Temple and Lehmann bounds for the Tietz potential in the s wave

In the continuum in three dimensions, H = −½∇² + V(r) in atomic units, with V(r) = −20/(r(1 + r)²). Bound the lowest level E with ℓ = 0, using N-term polynomials in r times r e^(−20r) or in r² times r e^(−100r²) as reduced radial functions. Errors are relative to the binding energy.

Bounds are rounded outwards (lower ones down, upper ones up), and Temple's parameter ρ is rounded down. Errors and the gap come from the printed numbers.

Temple's bound, E ≥ ⟨H⟩ − σ²/(ρ − ⟨H⟩) with σ² = ⟨H²⟩ − ⟨H⟩², follows from (H − E)(H − ρ) ≥ 0. It needs a ρ above ⟨H⟩ and no higher than the rest of this sector's spectrum. Interval arithmetic shows V ≥ −20/r. That Coulomb potential, a constant plus ½[−b/r] with b = 40, adds ½[−b²/(2n + 2)²] to that constant for n nodes. It therefore has its second level at ½[−(40/4)²] ≈ −50.0, so take ρ = −50. For reference, node counting gives −163.999787 < E < −163.999786. The tables give the N-term Ritz upper bound, that state's variance and Temple bound, and Lehmann's lower bound. Brackets give errors from the middle of the node count's interval.

For u = r e^(−20r), Hu/u = 20/r − 200 − 20/(r(1 + r)²). ⟨1/r⟩ = 20 and ⟨1/(r(1 + r)²)⟩ ≈ 18.198984473, so ⟨H⟩ ≈ −163.9796895. The square is 400/r² − 8000/r + 40000 − 800/(r²(1 + r)²) + 8000/(r(1 + r)²) + 400/(r²(1 + r)⁴), so ⟨H²⟩ ≈ 320000.00000 − 160000.00000 + 40000.00000 − 610186.15846 + 145591.87578 + 291487.79471 ≈ 26893.51203 and σ² ≈ 4.1735. Temple subtracts 4.1735/113.98 ≈ 0.03662.
With u normalized and ru added, the matrices of 1, H and H² are S ≈ [[1, 0.075], [0.075, 0.0075]], H ≈ [[−163.98, −12.3867], [−12.3867, −0.746991]] and G ≈ [[26893.5, 2021.16], [2021.16, 439.866]]. From the unrounded entries, Ritz's equation is λ² + 63.3813929λ − 16500.2247 ≈ 0. Lehmann's bound, the best Temple bound in the span, is the root below ρ of det(G − ρH − λ(H − ρS)), here λ² − 888.991092λ − 172703.644 ≈ 0.
N | Ritz | its σ² | its Temple bound | Lehmann
1 | −163.9796 (0.012%) | 4.17 | −164.017 (0.010%) | −164.017 (0.010%)
2 | −163.9953 (0.0027%) | 8.01 | −164.066 (0.040%) | −164.011 (0.0068%)
3 | −163.9997768 (5.9×10⁻⁶%) | 0.0371 | −164.00011 (0.00020%) | −163.999833 (0.000028%)
At N = 3, the Ritz state's innermost 1% of probability carries 83% of σ², and its outermost 1% carries 2%. The node count's ρ = −23 would take Lehmann's bound to −163.999809 (0.000014%).

For u = r e^(−100r²), Hu/u = 300 − 20000r² − 20/(r(1 + r)²). ⟨r²⟩ = 3/400 = 0.0075 and ⟨1/(r(1 + r)²)⟩ ≈ 14.17056, so ⟨H⟩ ≈ −133.411. The square is 90000 − 12000000r² + 400000000r⁴ − 12000/(r(1 + r)²) + 800000r/(1 + r)² + 400/(r²(1 + r)⁴), so ⟨H²⟩ ≈ 90000 − 90000 + 37500 − 170047 + 53487 + 137919 ≈ 58859 and σ² ≈ 41060. Temple subtracts 41060/83.41 ≈ 492.3.
Adding r²u gives S ≈ [[1, 0.0075], [0.0075, 0.00009375]], H ≈ [[−133.411, −0.962171], [−0.962171, −0.00250225]] and G ≈ [[58859.3, 228.948], [228.948, 3.04512]]. From the unrounded entries, Ritz's equation is λ² + 15.3861λ − 15785.2 ≈ 0. Lehmann's is λ² + 157.201λ − 227094 ≈ 0.
N | Ritz | its σ² | its Temple bound | Lehmann
1 | −133.4 (19%) | 41060 | −626 (282%) | −626 (282%)
2 | −133.5 (19%) | 42760 | −646 (294%) | −562 (243%)
3 | −149.1 (9.1%) | 42100 | −574 (250%) | −429 (162%)
4 | −150 (8.5%) | 44500 | −595 (263%) | −417 (154%)
6 | −155.39 (5.2%) | 45360 | −586 (257%) | −374 (128%)
8 | −157.8 (3.8%) | 45200 | −578 (252%) | −353 (115%)
At N = 8 (1.8 s), the Ritz state's innermost 1% of probability carries 81% of σ², and its outermost 1% carries 1%.

With ρ = −50, the tables give at best −163.999833 ≤ E ≤ −163.9997768, a gap of 0.000034%.